Counting the bound states of the Buckingham polarization potential

In the continuum in three dimensions, H = −∇² + V(r) (ħ = 1, mass ½), with V(r) = −150/(1 + r²)². For E = 0, −20 and −60, limit the number N(ℓ) of levels below E with angular momentum ℓ, and the total Σ(2ℓ + 1)N(ℓ).

Limits and their constants are rounded outwards to the digits shown (lower ones down, upper ones up), before being turned into whole counts; bounds on q may have an extra margin. The tables' limits and the percentages come from the printed numbers.

In t = ln r, N(ℓ) counts the levels of −d²/dt² − q below −λ², where λ = ℓ + ½ and q = r²(E − V). At E = 0, q = 150r²/(1 + r²)², which peaks at r ≈ 1.0. As q ≤ 37.51 ≤ 6.5², only ℓ ≤ 5 can count (Hardy). Each nodal interval needs its own share of ∫q₊^p dt, where q₊ = max(q, 0) (Bargmann for p = 1, otherwise Glaser–Martin–Grosse–Thirring):
∫q₊ dt = 75, times 1/2, gives N ≤ 37.50/λ
∫q₊² dt = 1875, times 3/16, gives N ≤ 351.6/λ³
∫q₊⁴ dt = 12656250/7 ≈ 1808000, times 945/8192, gives N ≤ 208600/λ⁷
∫√q₊ dt = 5π√6/2 ≈ 19.238, times 2/π, gives N ≤ 12.25, as V is monotonic (Calogero–Cohn)
Solvable wells in t, with y ∝ r^b, give both limits. Pöschl and Teller's c + Ay/(1 + y)² has ⌈(√(A + b²/4) − 2√(λ² − c))/b − ½⌉ levels. A negative count means none. Interval arithmetic proves:
(a) Aimed at ℓ = 0, y = r² allows q ≥ 148y/(1 + y)², so N ≥ ⌈5.603 − λ⌉.
(b) Aimed at ℓ = 0, y = r² allows q ≤ 152y/(1 + y)², so N ≤ ⌈5.685 − λ⌉.
The table has the three integral limits that depend on λ, which are to be rounded down, and the lettered ones, which are to be rounded up. Then come the range that all the limits prove, Calogero and Cohn's included, and the true N from a validated node count.
ℓ | p=1 | p=2 | p=4 | (a) | (b) | proved | N
0 | 75.0 | 2820 | 26800000 | 5.10 | 5.19 | 6 | 6
1 | 25.0 | 105 | 12300 | 4.10 | 4.19 | 5 | 5
2 | 15.0 | 22.6 | 342 | 3.10 | 3.19 | 4 | 4
3 | 10.8 | 8.21 | 32.5 | 2.10 | 2.19 | 3 | 3
4 | 8.34 | 3.86 | 5.59 | 1.10 | 1.19 | 2 | 2
5 | 6.82 | 2.12 | 1.38 | 0.10 | 0.19 | 1 | 1
The total is exactly 6 + 15 + 20 + 21 + 18 + 11 = 91. For ℓ ≤ 5, Bargmann alone allows 433, and all the integrals 202. Numerically, as λ rises from ½, N drops at λ ≈ 0.6441, 1.6441, 2.6441, 3.6441, 4.6441 and 5.6441. These have Σλ ≈ 18.8646 and Σλ³ ≈ 351.549, which are 50% and 99.99% of their Lieb–Thirring limits, 37.50 and 351.6.

At E = −20, q = 150r²/(1 + r²)² − 20r², which peaks at r ≈ 0.73 and vanishes at 1.32. As q ≤ 23.37 ≤ 5.5², only ℓ ≤ 4 can count. The integrals are about 30.228, 492.05, 189430 and 9.2670, so N ≤ 15.12/λ, 92.26/λ³, 21860/λ⁷ and 5.90.
Morse's c + A(2y − y²) has ⌈(√A − √(λ² − c))/|b| − ½⌉ levels.
(a) Aimed at ℓ = 3, y = r/0.73 allows q ≥ −18.87 + 42(2y − y²), so N ≥ ⌈5.980 − √(λ² + 18.87)⌉.
(b) Aimed at ℓ = 0, y = (r/0.77)^(3/2) allows q ≥ −1.02 + 23(2y − y²), so N ≥ ⌈2.697 − 2√(λ² + 1.02)/3⌉.
(c) Aimed at ℓ = 3, y = (r/0.69)³ allows q ≤ 4 + 80y/(1 + y)², so N ≤ ⌈2.524 − 2√(λ² − 4)/3⌉ for λ² > 4.
(d) Aimed at ℓ = 0, y = (r/0.6)^(5/2) allows q ≤ 0.14 + 108y/(1 + y)², so N ≤ ⌈3.687 − 4√(λ² − 0.14)/5⌉.
ℓ | p=1 | p=2 | p=4 | (a) | (b) | (c) | (d) | proved | N
0 | 30.3 | 739 | 2800000 | 1.60 | 1.94 | none | 3.43 | 2–4 | 3
1 | 10.1 | 27.4 | 1280 | 1.38 | 1.49 | none | 2.53 | 2–3 | 2
2 | 6.05 | 5.91 | 35.9 | 0.96 | 0.89 | 1.53 | 1.71 | 1–2 | 2
3 | 4.32 | 2.16 | 3.40 | 0.40 | 0.26 | 0.61 | 0.91 | 1 | 1
4 | 3.36 | 1.02 | 0.59 | −0.28 | −0.38 | −0.16 | 0.10 | 0 | 0
The total, 26, is bracketed by 2 + 6 + 5 + 7 = 20 and 4 + 9 + 10 + 7 = 30.

At E = −60, q = 30r²(5/(1 + r²)² − 2), which peaks at r ≈ 0.49 and vanishes at 0.762. As q ≤ 9.02 ≤ 3.5², only ℓ ≤ 2 can count. The integrals are about 10.132, 62.225, 3516.4 and 5.1546, so N ≤ 5.066/λ, 11.67/λ³, 405.7/λ⁷ and 3.29.
(a) Aimed at ℓ = 0, y = (r/0.49)^(3/2) allows q ≥ −1.12 + 9.4(2y − y²), so N ≥ ⌈1.543 − 2√(λ² + 1.12)/3⌉.
(b) Aimed at ℓ = 2, y = (r/0.47)⁴ allows q ≤ 2.91 + 25.2y/(1 + y)², so N ≤ ⌈0.851 − √(λ² − 2.91)/2⌉ for λ² > 2.91.
(c) Aimed at ℓ = 0, y = (r/0.38)³ allows q ≤ 0.14 + 48y/(1 + y)², so N ≤ ⌈1.863 − 2√(λ² − 0.14)/3⌉.
ℓ | p=1 | p=2 | p=4 | (a) | (b) | (c) | proved | N
0 | 10.2 | 93.4 | 52000 | 0.76 | none | 1.65 | 1–2 | 1
1 | 3.38 | 3.46 | 23.8 | 0.31 | none | 0.90 | 1 | 1
2 | 2.03 | 0.75 | 0.67 | −0.27 | −0.06 | 0.22 | 0 | 0
The total, 4, is bracketed by 1 + 3 = 4 and 2 + 3 = 5.